Freezing one spin at a time: a lower bound for a six-site cluster with nine bonds in the Hubbard model

The six sites have one orbital each, and the nine bonds are 1–2–3–4–5–6, 1–4, 1–5, 2–5 and 3–5. The Hamiltonian is H = −t Σ hᵢⱼ + U Σ nᵢ↑nᵢ↓, where hᵢⱼ = Σσ (c†ᵢσ cⱼσ + h.c.) hops along a bond. Here t = 1 and U = 8, so energies are in units of t.

We bound E₀, the lowest energy of this finite lattice model with four electrons, from below using only 6×6 matrices.

Bounds are rounded outwards (lower ones down, upper ones up, after a tiny safety margin that can shift even round values), unless marked “about”. Gaps and percentages come from the printed numbers.

The one-electron levels are −3.323, −0.358, 0 (twice), 1.681 and 2, so four free electrons close a shell below a gap of 0.358. Minimizing the one-body part and the interaction separately gives about −7.36. From above, the best determinant found, which breaks spin symmetry with |n↑ − n↓| up to 0.85, gives −4.362 and a numerical eigenvector of spin 1 over 225 determinants gives E₀ ≤ −5.193, a correlation energy of 0.831.

Every multiplet has a state with two electrons of each spin. Write H = H↑ + H↓, where H↑ has the up spins' one-body terms and half of the interaction. The down electrons don't move in H↑ (a Falicov–Kimball model), so its minimum is found by freezing them on two sites, raising those by 4, and filling the lowest two levels. H↓ has the same minimum. There are 15 patterns, in 5 symmetry classes, and all were bounded in interval arithmetic in <0.01 s. A bond is cut if just one of its ends holds a frozen electron.

frozen on | equivalent patterns | bonds cut | moving electrons there | energy ≥
{1, 2} | 4 | 4 | 0.08 | −2.9527
{1, 6} | 4 | 4 | 0.05 | −2.9148
{1, 3} | 2 | 6 | 0.14 | −2.6953
{5, 6} | 1 | 4 | not unique | −2.6185
{1, 5} | 4 | 6 | 0.16 | −2.3805

With {1, 2} frozen, the filled levels are −2.636 and −0.317, and the next is 0.764. No pattern cuts fewer than its four bonds. Before rounding, the filled levels add up to the table's first energy, so E₀ ≥ 2×(−2.9527) = −5.9054. That closes 67% of the distance from −7.36 to the upper bound and leaves 86% of the correlation energy.

Nothing yet makes the frozen and the moving electrons share one density, as the two spins do at Sᶻ = 0 in any multiplet. Adding Σ wᵢ(nᵢ↑ − nᵢ↓) to H↑ and subtracting it from H↓ leaves H unchanged, and keeps the halves mirror images. A moving electron now pays wᵢ and a frozen one −wᵢ. The table gives mean densities per spin and site for the pattern above, each rounded on its own, and tuned values of w, with w₁ = 0.

equivalent sites | frozen | moving | trial state | w
1, 2, 3, 4 | 1/2 | 0.20 | 0.31 | 0
5 | 0 | 0.45 | 0.29 | 0.24
6 | 0 | 0.74 | 0.45 | 0

lowest patterns now | bonds cut | filled levels' sum ≥ | Σw over the pattern | energy ≥
{1, 2} | 4 | −2.8496 | 0 | −2.8496
{1, 6} | 4 | −2.8401 | 0 | −2.8401
{5, 6} | 4 | −2.5983 | 0.24 | −2.8383
{1, 5} | 6 | −2.3528 | 0.24 | −2.5928
{1, 3} | 6 | −2.5915 | 0 | −2.5915

So E₀ ≥ 2×(−2.8496) = −5.6992, and the gap shrinks by 29%, to 61% of the correlation energy. For other U and electron numbers N the same steps give:

U | N | a lowest pattern at w = 0 | bonds cut | E₀ ≥ | with tuned w | E₀ ≤ (determinant)
−4 | 4 | {5, 6} | 4 | −12.473 | −12.404 | −11.648
0.5 | 4 | {1, 2} | 4 | −7.175 | −6.923 | −6.900
2 | 4 | {1, 2} | 4 | −6.745 | −6.497 | −6.167
4 | 4 | {1, 2} | 4 | −6.355 | −6.127 | −5.439
16 | 4 | {1, 6} | 4 | −5.571 | −5.317 | −3.681
8 | 2 | {6} | 1 | −6.550 | −5.804 | −5.093
8 | 6 | {1, 3, 5} | 7 | −3.308 | −2.874 | −1.702
8 | 8 | {1, 2, 3, 5} | 4 | 10.213 | 10.996 | 12.184
8 | 10 | {1, 2, 3, 4, 5} | 1 | 27.999 | 28.299 | 28.319